The hyperfine ground state of a vacancy with 12 nuclei

A spin 1, S₁, has H = Σ A S₁·I (model values, MHz) with 3 × ¹¹B (I = 3/2, A = 40), 3 × ¹⁴N (I = 1, A = 20), 3 × ¹¹B (I = 3/2, A = 10) and 3 × ¹¹B (I = 3/2, A = 3). Bound the lowest energy E₀.

Bounds are rounded outwards (lower ones down, upper ones up), term by term in the sums for δ. Errors come from the printed bounds.

E₀ is at least the sum of the minima of H's parts, and for spins a ≤ b a dot product lies between −a(b+1) and ab. Nucleus by nucleus, E₀ ≥ −3×40×1×(3/2 + 1) − 3×20×1×(1 + 1) − 3×10×1×(3/2 + 1) − 3×3×1×(3/2 + 1) = −517.5.

Call the groups' total spins S₂ to S₅. A star of bonds has no sign problem, so by Perron–Frobenius the ground state has each at its largest size, K = 3×3/2 = 9/2 for S₂, 3×1 = 3 for S₃, 3×3/2 = 9/2 for S₄ and 3×3/2 = 9/2 for S₅. Lieb–Mattis gives its total spin, S = |9/2 + 3 + 9/2 + 9/2 − 1| = 31/2. The collinear state gives E₀ ≤ −1×(40×9/2 + 20×3 + 10×9/2 + 3×9/2) = −298.5, and group by group E₀ ≥ −40×1×(9/2 + 1) − 20×1×(3 + 1) − 10×1×(9/2 + 1) − 3×1×(9/2 + 1) = −371.5.

Slice the couplings into nested layers, each with one coupling to a sum of spins S(…):
  20 S₁·S₂ ≥ −20×1×(9/2 + 1) = −110
  10 S₁·S(2,3) ≥ −10×1×(15/2 + 1) = −85
  7 S₁·S(2,3,4) ≥ −7×1×(12 + 1) = −91
  3 S₁·S(2,3,4,5) ≥ −3×1×(33/2 + 1) = −52.5
So E₀ ≥ −338.5.

Split S₁ into 2 spins 1/2, and minimize each alone. For spin 1/2 and A > 0 the ground state has every group up and the central spin down, mixed with single flip-flops. Its energy is −ΣAK/2 − δ, where the secular equation reads δ = Σ A²K/(2ΣAK + 2δ − A). Here 2ΣAK = 597 and A²K = 40²×9/2 = 7200, 20²×3 = 1200, 10²×9/2 = 450, 3²×9/2 = 40.5. The right side falls with δ, so upper and lower bounds alternate, starting from half the largest A:
  δ ≤ 20 gives δ ≥ 7200/597 + 1200/617 + 450/627 + 40.5/634 ≥ 12.06 + 1.94 + 0.71 + 0.06 = 14.77
  δ ≥ 14.77 gives δ ≤ 7200/586.54 + 1200/606.54 + 450/616.54 + 40.5/623.54 ≤ 12.28 + 1.98 + 0.73 + 0.07 = 15.06
  δ ≤ 15.06 gives δ ≥ 7200/587.12 + 1200/607.12 + 450/617.12 + 40.5/624.12 ≥ 12.263 + 1.976 + 0.729 + 0.064 = 15.032
  δ ≥ 15.032 gives δ ≤ 7200/587.064 + 1200/607.064 + 450/617.064 + 40.5/624.064 ≤ 12.265 + 1.977 + 0.73 + 0.065 = 15.037
So E₀ ≥ −2×(597/4 + 15.037) = −328.574.

From above, couple spins of sizes a and b to c (a ⊗ b → c), step by step. In a coupled state Sᵢ acts as gᵢS(X) (projection theorem), with g = 1 at first. Joining X to Y adds the energy G times the product S(X)·S(Y), where G = Σ A gᵢgⱼ over the bonds between them:
  Align S(2,3) to 15/2: g = 2/5 for spin 3 and 3/5 for spin 9/2.
  Align S(4,5) to 9: g = 1/2.
  S₁ with S(2,3), 1 ⊗ 15/2 → 13/2: product (48.75 − 2 − 63.75)/2 = −8.5, G = 40×(3/5) + 20×(2/5) = 32, energy −272; g scales by (2 − 8.5)/48.75 = −2/15 and 17/15.
  S(1,2,3) with S(4,5), 13/2 ⊗ 9 → 31/2: product (255.75 − 48.75 − 90)/2 = 58.5, G = 10×(−2/15)×(1/2) + 3×(−2/15)×(1/2) = −13/15, energy −50.7.
So E₀ ≤ −272 − 50.7 = −322.7, with S = 31/2.

Diagonalizing 15 states certifies −328.27 ≤ E₀ ≤ −328.26 MHz. Measured from the upper end, and relative to the 29.76 that it gains below the collinear state, the errors are 636% for nuclei, 145% for groups, 34% for layers, 1.1% for δ and 19% for the coupled state. At total Sᶻ = 31/2, ⟨Sᶻ⟩ ≈ −0.900 for S₁, 4.419 for S₂, 2.986 for S₃, 4.495 for S₄ and 4.500 for S₅.